Choosing moments to bound the energy of 1,4-dioxin in the Hubbard model

The molecule is C₄H₄O₂, with the SMILES C1=COC=CO1. Its six heavy atoms, numbered in that order, have one π orbital each, and the six bonds are 1–2–3–4–5–6 and 1–6. The Hamiltonian is H = −t Σ hᵢⱼ + Σ εᵢnᵢ + U Σ nᵢ↑nᵢ↓, where hᵢⱼ = Σσ (c†ᵢσ cⱼσ + h.c.) hops along a bond. Here t = 1 and U = 3, so energies are in units of t. The site energy εᵢ is −3.5 on oxygens 3 and 6, and 0 elsewhere.

E₀ is the lowest energy of this finite lattice model with eight π electrons. Which of 12 families of constraints raise a lower bound on it most cheaply?

Bounds are rounded outwards (lower ones down, upper ones up), and in the table of candidates, shares between 1.5% and 2% are rounded down. Unless stated otherwise, gaps and percentages come from the printed numbers.

The Hückel levels are −4.137, −3.908, −1, −0.363, 1 and 1.408, so eight free electrons close a shell below a gap of 1.363, at a total of −18.82. With the interaction, the best determinant found, which breaks spin symmetry with |n↑ − n↓| up to 0.68, gives E₀ ≤ −10.38938, and a numerical eigenvector of spin 0 over 225 determinants gives E₀ ≤ −10.97007. Their difference, 0.58069, serves as the correlation energy.

A ground state makes the matrix ⟨A†B⟩ positive semidefinite for A, B in any list of operators, and has ⟨A†(Σnᵢ − 8)⟩ = 0, so the least ⟨H⟩ under these conditions is a lower bound. The first list has 1, cᵢσ, nᵢ, nᵢ↑nᵢ↓, cᵢ↑cᵢ↓, the spins Sᵢ and their adjoints. Averaging over spin rotations and the four permutations of the atoms that preserve H leaves 42 unknown moments, and the bound is −12.81508. No state has the optimal moments found. They make atom 1 empty, single and double with probabilities p₀ = 0.000, p₁ = 0.962 and p₂ = 0.038, for which Cauchy–Schwarz limits √(⟨h₁₂⟩² + ⟨h₁₆⟩²) to √(8p₁)(√p₀ + √p₂) = 0.54, yet they have √(1.923² + 0.376²) = 1.96.

At atom 1 the equations of motion are
  [c₁↑, H] = −c₂↑ − c₆↑ + 3n₁↓c₁↑,
  [n₁↓c₁↑, H] = 3n₁↓c₁↑ − (n₁↓c₂↑ − S⁻₁c₂↓ + c†₂↓c₁↑c₁↓) − (n₁↓c₆↑ − S⁻₁c₆↓ + c†₆↓c₁↑c₁↓).
They suggest some of these 12 candidates, each taken together with adjoints, spin-rotated images and i ↔ j:
- Hubbard operators: nᵢ↓cᵢ↑ on the 6 atoms
- bond hops: c†ᵢσ cⱼσ′ on the 6 bonds
- bond pairs: cᵢσ cⱼσ′ on the 6 bonds
- spin-dressed electrons: Sᶻᵢcⱼ↑ + S⁻ᵢcⱼ↓ on the 6 bonds
- charge-dressed electrons: nᵢcⱼ↑ on the 6 bonds
- pair-dressed holes: c†ⱼ↓cᵢ↑cᵢ↓ on the 6 bonds
- spin-3/2 operators: S⁺ᵢcⱼ↓ on the 6 bonds
- spin twists: Sᵢ×Sⱼ on the 6 bonds
- distant spin dressings: Sᶻᵢcₖ↑ + S⁻ᵢcₖ↓ on the 6 pairs i, k two bonds apart
- distant pairs: cᵢσ cₖσ′ on the 6 pairs i, k two bonds apart
- three-site operators: the spin-½ parts of c†cc, one factor per atom, on the 6 connected triples
- three-site density matrices: ρ ⪰ 0 on the 6 connected triples

Each round tries every candidate left. The table gives the share of the remaining gap that it closes, and in brackets the moments that it adds. Of those that close at least 2% and a third of the round's largest share, the best per added moment is kept. A row ends when its family is kept. We stop after five rounds. Figures for sets whose bounds aren't printed use unrounded values.

candidate | round 1 | round 2 | round 3 | round 4 | round 5
Hubbard operators | 92% (14)
bond hops | 87% (43) | 15% (40) | 7% (35) | 1% (30) | 0% (28)
bond pairs | 72% (21) | 0% (18) | 0% (16) | 0% (14) | 1% (11)
spin-dressed electrons | 0% (35) | 80% (42)
charge-dressed electrons | 71% (35) | 38% (42) | 46% (61)
pair-dressed holes | 82% (32) | 19% (41) | 28% (60) | 59% (79)
spin-3/2 operators | 0% (28) | 0% (24) | 22% (12) | 3% (12) | 1.5% (12)
spin twists | 0% (6) | 0% (6) | 3% (6) | 0% (6) | 0% (6)
distant spin dressings | 0% (35) | 54% (39) | 45% (60) | 53% (74) | 60% (87)
distant pairs | 0% (22) | 0.3% (19) | 0% (19) | 0% (19) | 2% (14)
three-site operators | 0% (143) | 28% (175) | 71% (242) | 76% (266) | 81% (290)
three-site density matrices | 91% (120) | 62% (110) | 36% (92) | 40% (73) | 34% (54)

round | added | moments | largest block | seconds for the kept set | E₀ ≥ | gap/correlation energy
1 | Hubbard operators | 56 | 4 | 0.02 | −11.12292 | 26%
2 | spin-dressed electrons | 98 | 7 | 0.04 | −10.99998 | 5.2%
3 | charge-dressed electrons | 159 | 10 | 0.06 | −10.98612 | 2.8%
4 | pair-dressed holes | 238 | 13 | 0.1 | −10.97672 | 1.1%
5 | distant spin dressings | 325 | 16 | 0.2 | −10.97271 | 0.45%

The spin-dressed electrons work together with the Hubbard operators: they raise the bound by under 0.001 in round 1, but by 0.12294 in round 2. Once the Hubbard operators are in, the gain from three-site density matrices falls from 1.672 to 0.095. Leaving one family out of the final set multiplies its gap by 13 (Hubbard operators), 8.3 (spin-dressed electrons), 3.7 (charge-dressed electrons), 2.9 (pair-dressed holes) and 2.5 (distant spin dressings).

Here are some uncertified moments of the optima found, beside the symmetry-averaged trial state's. Spin correlations are left out where the energy needn't fix them yet.

moment | round 1 | round 2 | round 5 | trial state
⟨n₁⟩ | 1.071 | 1.055 | 1.053 | 1.052
⟨n₃⟩ | 1.859 | 1.889 | 1.895 | 1.896
⟨n₁↑n₁↓⟩ | 0.144 | 0.144 | 0.144 | 0.144
⟨n₃↑n₃↓⟩ | 0.859 | 0.891 | 0.896 | 0.897
⟨h₁₂⟩ | 1.455 | 1.512 | 1.529 | 1.533
⟨h₁₆⟩ | 0.522 | 0.457 | 0.439 | 0.436
⟨S₁·S₂⟩ | – | −0.537 | −0.534 | −0.535
⟨S₁·S₆⟩ | – | −0.017 | −0.011 | −0.011

The mean occupations per one-electron orbital, each rounded on its own, are:

level | round 1 | round 2 | round 5 | trial state
−4.137 | 2.000 | 1.994 | 1.993 | 1.993
−3.908 | 1.994 | 1.994 | 1.994 | 1.995
−1.000 | 1.913 | 1.871 | 1.839 | 1.833
−0.363 | 1.607 | 1.736 | 1.787 | 1.798
1.000 | 0.338 | 0.257 | 0.220 | 0.217
1.408 | 0.149 | 0.148 | 0.165 | 0.165

With the multipliers checked in interval arithmetic, the families kept give −10.97271 ≤ E₀ ≤ −10.97007.